Be³⁺ in a harmonic wire, m = 1, odd in z: finding a lower bound with a short, complete proof

An electron moves at distance r from a charge 4 fixed at the origin, and at distance ρ from the z axis. A harmonic trap centred on the origin has frequency 0 along z and 8 across. E is the lowest level with angular momentum 1 about the z axis that is odd in z. In atomic units
  H = −∇²/2 + V, with V = 32ρ² − 4/r.
A large variational calculation gives a computed E, which guides the searches but is not used in the proofs. The task is to prove a lower bound without a basis set, and to find an upper bound.

The configurations are 0 ≤ ρ ≤ r. The lowest state is unique and has no nodes beyond those that its symmetry forces, so it is χ times a function of r and ρ, where χ = (x + iy)z. As ∇²χ = 0, ∇²(χf) = χΔf, where Δf = ∇²f + 2∇χ·∇f/χ. Then
  |∇r|² = 1, |∇ρ|² = 1, ∇r·∇ρ = ρ/r, Δr = 6/r, Δρ = 3/ρ.

The local energy of φ = χ exp(−S) is
  W = Hφ/φ = V + ΔS/2 − |∇S|²/2.
For any state ψ of this form, integration by parts gives ⟨ψ|H − W|ψ⟩ = ∫|∇ψ − ψ∇φ/φ|²/2 ≥ 0, so E ≥ inf W (Barta's inequality). Here S must be finite inside the region. It may have cusps, but no kink across a surface, which would add a delta function to W. To be checked by hand, the proof must be short, so allow at most 20 terms in the numerator of W minus a constant, as one fraction in r and ρ. Limits are for ε → 0⁺. Proved bounds are rounded outwards, the window comes from the printed bounds, and its percentage is rounded up.

A beam search adds simple terms to S one at a time, within that limit, with constants sized from the variational calculation. At each step it keeps up to three forms of S, judged by their gap to the computed E and the length of the numerator, and in all it tries about 70. The steps below retrace the start of the winning form, and show in hindsight that all but the last fall short of the final bound. Each new term is compared with others that are picked afterwards, from those that do clearly worse, or from the best few of those that are too long for the search.

Start with S = αr, for which
  W = (3α − 4)/r − α²/2 + 32ρ².
A search over simple configurations finds one that bounds inf W from above.
  At r = 1/ε, ρ = 0 (far away, along the axis), W tends to W₁ = −α²/2.
So inf W ≤ W₁ = −α²/2. Whatever the coefficients, that is at most 0.

Some candidates for a term βf, with all the coefficients optimized (computed):
  f | terms in the numerator | best β | inf W
  ρ⁴/(1 + r)² | 25 | no gain (meaning under about 1% of what is left to gain)
  ln(0.5 + ρ²) | 7 | 1.9 | 10.3
  ρ³/(2 + r) | 24 | no gain
  r² | 5 | no gain
  rρ²/(0.5 + r) | 14 | 3.9 | 10.9
  ρ²/(1 + ρ) | 13 | 4.8 | 10.6
The winning form has f = rρ²/(0.5 + r), for which Δf = 8r/(0.5 + r) + 10ρ²/(r(0.5 + r)) − 12ρ²/(0.5 + r)² + 2rρ²/(0.5 + r)³, so that S = αr + βrρ²/(0.5 + r) and
  W = (3α − 4)/r + 32ρ² + 4βr/(0.5 + r) + 5βρ²/(r(0.5 + r)) − 6βρ²/(0.5 + r)² − 2β²r²ρ²/(0.5 + r)² + βrρ²/(0.5 + r)³ − (α + βρ²/(0.5 + r) − βrρ²/(0.5 + r)²)²/2 − 2βρ²(α + βρ²/(0.5 + r) − βrρ²/(0.5 + r)²)/(0.5 + r).
A search over simple configurations finds a few that bound inf W from above.
  At r = 2/ε, ρ = 1/ε (far away, at 30° to the axis), ε²W tends to C₁ = 32 − 2β², which must not be negative.
  At r = 1, ρ = 0 (along the axis), W is W₁ = −α²/2 + 3α + 8β/3 − 4.
So inf W ≤ W₁ + C₁/5 = −α²/2 − 2β²/5 + 3α + 8β/3 + 12/5 = 1021/90 − (α − 3)²/2 − 2(3β − 10)²/45. Whatever the coefficients, that is at most 11.4.

Some candidates for a term γf, with all the coefficients optimized (computed):
  f | terms in the numerator | best γ | inf W
  ρ | 28 | 0.40 | 12.13
  ρ²/(0.5 + r) | 15 | 0.91 | 12.08
  r² | 16 | no gain
  ln(0.5 + r) | 14 | −0.85 | 10.91
  ln(1 + ρ) | 39 | 0.48 | 12.05
The winning form has f = ρ²/(0.5 + r), for which Δf = 8/(0.5 + r) − 10ρ²/(r(0.5 + r)²) + 2ρ²/(0.5 + r)³, so that S = αr + βrρ²/(0.5 + r) + γρ²/(0.5 + r).
The winning form has one more term, ln(0.5 + r), which raises inf W to about 12.22 (computed). But no short proof is found beyond this step, so stop here.
This step's optimum has α ≈ 1.83, β ≈ 3.70 and γ ≈ 0.906. To leave room to round the coefficients, aim for E ≥ 12.

Round the coefficients to fractions one at a time, optimizing the rest again. Repeat with larger denominators, and keep the shortest proof found. With S = 11r/6 + 11rρ²/(3(0.5 + r)) + 11ρ²/(12(0.5 + r)),
  ∂S/∂r = 11/6 + 11ρ²/(3(0.5 + r)) − 11ρ²/(12(0.5 + r)²) − 11rρ²/(3(0.5 + r)²) = 11(1 + 4r + 4r² + 2ρ²)/(6(1 + 2r)²)
  ∂S/∂ρ = 11ρ/(6(0.5 + r)) + 22rρ/(3(0.5 + r)) = 11ρ(1 + 4r)/(3(1 + 2r))
  ΔS = 11(3 + 22r + 68r² + 10ρ² + 104r³ + 16rρ² + 64r⁴)/(3r(1 + 2r)³)
Multiply W − 12 by D = 72r(1 + 2r)⁴, which is positive, one part at a time:
  D(V − 12) = −288 − 3168r − 13824r² − 29952r³ + 2304rρ² − 32256r⁴ + 18432r²ρ² − 13824r⁵ + 55296r³ρ² + 73728r⁴ρ² + 36864r⁵ρ²
  DΔS/2 = 396 + 3696r + 14784r² + 1320ρ² + 31680r³ + 4752rρ² + 35904r⁴ + 4224r²ρ² + 16896r⁵
  D|∇S|²/2 = 121r(1 + 4r + 4r² + 2ρ²)² + 484ρ²(1 + 2r)(1 + 4r)(1 + 4r + 4r² + 2ρ²) + 484rρ²(1 + 2r)²(1 + 4r)²
    = 121r + 968r² + 484ρ² + 2904r³ + 5808rρ² + 3872r⁴ + 25168r²ρ² + 968ρ⁴ + 1936r⁵ + 54208r³ρ² + 6292rρ⁴ + 61952r⁴ρ² + 7744r²ρ⁴ + 30976r⁵ρ²
  N = D(W − 12) = 108 + 407r − 8r² + 836ρ² − 1176r³ + 1248rρ² − 224r⁴ − 2512r²ρ² − 968ρ⁴ + 1136r⁵ + 1088r³ρ² − 6292rρ⁴ + 11776r⁴ρ² − 7744r²ρ⁴ + 5888r⁵ρ²
W is lowest near r = 0.89, ρ = 0, so try simple squares, including some that are small there, along with factors that can't be negative in any configuration, and choose among them by linear programming:
  N = 3(1 + 70r)(2 − 3r²)²/2 + 50ρ²(1 − 2r²)²(14 + 29r) + 10(1 + 18r³ + 54rρ²)(2 − 3r)²/9 + 73(1 − 3rρ²)² + (4r + 968ρ² + 6292rρ² + 8401r²ρ²)(r² − ρ²) + 221/9 + r/3 + 136ρ² + 5r⁴/2 + 40r²ρ² + 11r⁵ + 56r³ρ² + 575r⁴ρ² + 88r⁵ρ²
In the final forms, every term is a product of squares and of factors that are nonnegative in the allowed ranges, so W ≥ 12 everywhere, and E ≥ 12.

For an upper bound, try ψ = χP exp(−S), with S = αr and P a polynomial. With the parameters optimized (computed), a constant polynomial gives 16.046. Add up to three more terms, one at a time, for as long as each closes at least 5% of the gap to the computed E and leaves the working short.
For the first of them, eight candidates are tried. The best, and a few of those that do clearly worse, would give:
  ρ²: 14.786
  r² − ρ²: 14.158
  r⁴: 15.087
Keep r² − ρ².
The other seven are tried for the next term, and are listed in the same way:
  rρ²: 13.995
  r: 13.988
  r⁴: 13.818
  r²: 14.126
Keep r⁴.
The other six are tried for the next term, and are listed in the same way:
  r: 13.646
  r²: 13.698
  rρ²: 13.787
  ρ⁴: 13.676
Keep r.

Take S = 6r and P = 1 + 12(r² − ρ²) − 2r⁴ + 3r. By the variational principle E ≤ ⟨WP² + |∇P|²/2⟩/⟨P²⟩, where ⟨X⟩ is the mean of X with weight |χ|² exp(−2S). Here
  W = V + ΔS/2 − |∇S|²/2 = 14/r − 18 + 32ρ²
  P² = 1 + 6r + 33r² − 24ρ² + 72r³ − 72rρ² + 140r⁴ − 288r²ρ² + 144ρ⁴ − 12r⁵ − 48r⁶ + 48r⁴ρ² + 4r⁸
  |∇P|²/2 = 9/2 + 72r − 72ρ²/r + 288r² − 288ρ² − 24r³ − 192r⁴ + 192r²ρ² + 32r⁶
Averaged over directions with weight |χ|², ρ² → 4r²/7, ρ⁴ → 8r⁴/21 and ρ⁶ → 64r⁶/231. The radial integral has the weight r⁶, with r from 0 to ∞. Every integrand is then a polynomial times an exponential, and ∫rⁿ exp(−kr) = n!/kⁿ⁺¹.
With the exact means, ⟨P²⟩ ≈ 22.2305 and ⟨WP² + |∇P|²/2⟩ ≈ 304.178, which proves E ≤ 13.683.

Together, 12 ≤ E ≤ 13.683, a window of 1.683. The continuum for this symmetry starts at 16, so the state is bound, and the window is at most 73% of its binding energy.